Extended Bose–Hubbard model on the simple cubic lattice at filling 1/2

Each site of the infinite simple cubic lattice holds any number of bosons, n = b†b. A site has 6 neighbours.
H = −Σ_⟨ij⟩ K_ij + Σ_⟨ij⟩ n_i n_j + Σ u_i, with K_ij = b_i†b_j + h.c. and u = 8n(n − 1).
Bound e, the lowest energy per site at mean density ⟨n⟩ = 1/2.

Bounds and percentage ranges are rounded outwards (lower ends down, upper ends up). Gaps and other percentages come from the printed numbers.

Anderson's bound writes H as a sum of overlapping cluster Hamiltonians h, each at least its lowest level. Single bonds need no chemical potential here. Each h conserves N = Σ n, so small N can be diagonalized (levels at or near the minimum are rounded down, to certified floors). For the tail of large N, h is bounded by a sum of one-site floors, since ±K_ij ≤ n_i + n_j, and n_i n_j ≥ 0.
A bond has h = −K₁₂ + n₁n₂ + (1/6)(u₁ + u₂). On |1, 1⟩, |2, 0⟩ (symmetrized) it is [1, −2; −2, 8/3]. For N = 0…2 the lowest levels are 0, −1.0001, −0.333. For whole n the floor is (4/3)n² − (7/3)n ≥ 2n − 10/3 on each end, so h ≥ 2N − 20/3, which is at least −0.6667 from N = 3 on. So e ≥ 3 × (−1.0001) ≥ −3.001.

For the star of bonds around a site, let h be 0.56u − 0.24n at the centre, plus the mean of 0.44u − 0.28n − 3K + 3n n_centre over its 6 neighbours. For N = 0…6 the lowest levels are 0, −1.372, −1.758, −1.9163, −1.9156, −1.774, −1.477, and none is below −0.930 from there to N = 13. For whole n the floor is 4.48n² − 7.72n ≥ n − 4.24 on the centre and (44/75)n² − (17/15)n ≥ n − 1.92 on each of 6 tips, so h ≥ N − 15.76, which is at least −1.76 from N = 14 on. The stars add up to H with u replaced by u − 0.52n, so e ≥ 0.26 − 1.9163 ≥ −1.657.

Trial states bound e from above. The best Gutzwiller product of one-site states that was found has probabilities P(0), P(1), … ≈ 0.527, 0.447, 0.026, <0.001, … with |⟨b⟩| = 0.64. From its unrounded amplitudes, on-site energy 0.432, neighbours' interaction 0.75 and hopping −2.479 give e ≤ −1.297. Products of clusters of 2 sites, holding 1/6 of the bonds, give −1.318. Those of 4 sites, holding 1/3 of the bonds, give −1.340.

In the table, a cluster's bonds first have equal weights within a class, each with its share of its ends. Then each u, n, K_ij and n_i n_j gets its own weight. The chemical potential is optimized for every entry. Sectors up to the listed N are certified one by one, on symmetric states, which hold the lowest level by Perron–Frobenius. A double star is a bond and every bond that touches it. An asterisk means that the tail's floor is reached, so a higher N could do better. Gaps from the reweighted bounds to −1.340 are relative to T = 2.48, the size of the hopping energy in the cluster product.
clusters | sites | N ≤ | states in the largest sector | e ≥ (equal) | e ≥ (reweighted) | gap | seconds
bonds | 2 | 24 | 13 | −3.001 | −3.001 | 67% | 0.09
4-rings | 4 | 6 | 16 | −2.115 | −2.115 | 31% | 0.04
two 4-rings on one bond | 6, 6 | 13 | 2184 | −1.906 | −1.833 | 20% | 3
stars | 7 | 15 | 498 | −1.662 | −1.656 | 13% | 0.7
double stars | 12 | 20 | 75098 | −1.645* | −1.597* | 10% | 40

For the double stars, leaving the weights of n, of u or of the bonds unoptimized gives −1.601, −1.606 or −1.628. With all weights free, also making equivalent sites agree on every P(n) up to n = 4 gives −1.596. Thus −1.596 ≤ e ≤ −1.340, and the Gutzwiller bound is too high by 1.7% to 13% of T.

With the hopping scaled by s, using reweighted stars:
s | e ≥ | Gutzwiller e ≤ | its largest |⟨b⟩|
1/4 | −0.075 | 0.001 | 0
1/2 | −0.413 | −0.146 | 0.59
3/4 | −1.015 | −0.696 | 0.62
5/4 | −2.324 | −1.932 | 0.66
3/2 | −3.010 | −2.591 | 0.67
2 | −4.417 | −3.958 | 0.68
As e is concave in s, the true hopping energy at s = 1 is at least (−4.417 + 1.34)/1 = −3.077 and at most (−1.34 + 0.413)/0.5 = −1.854.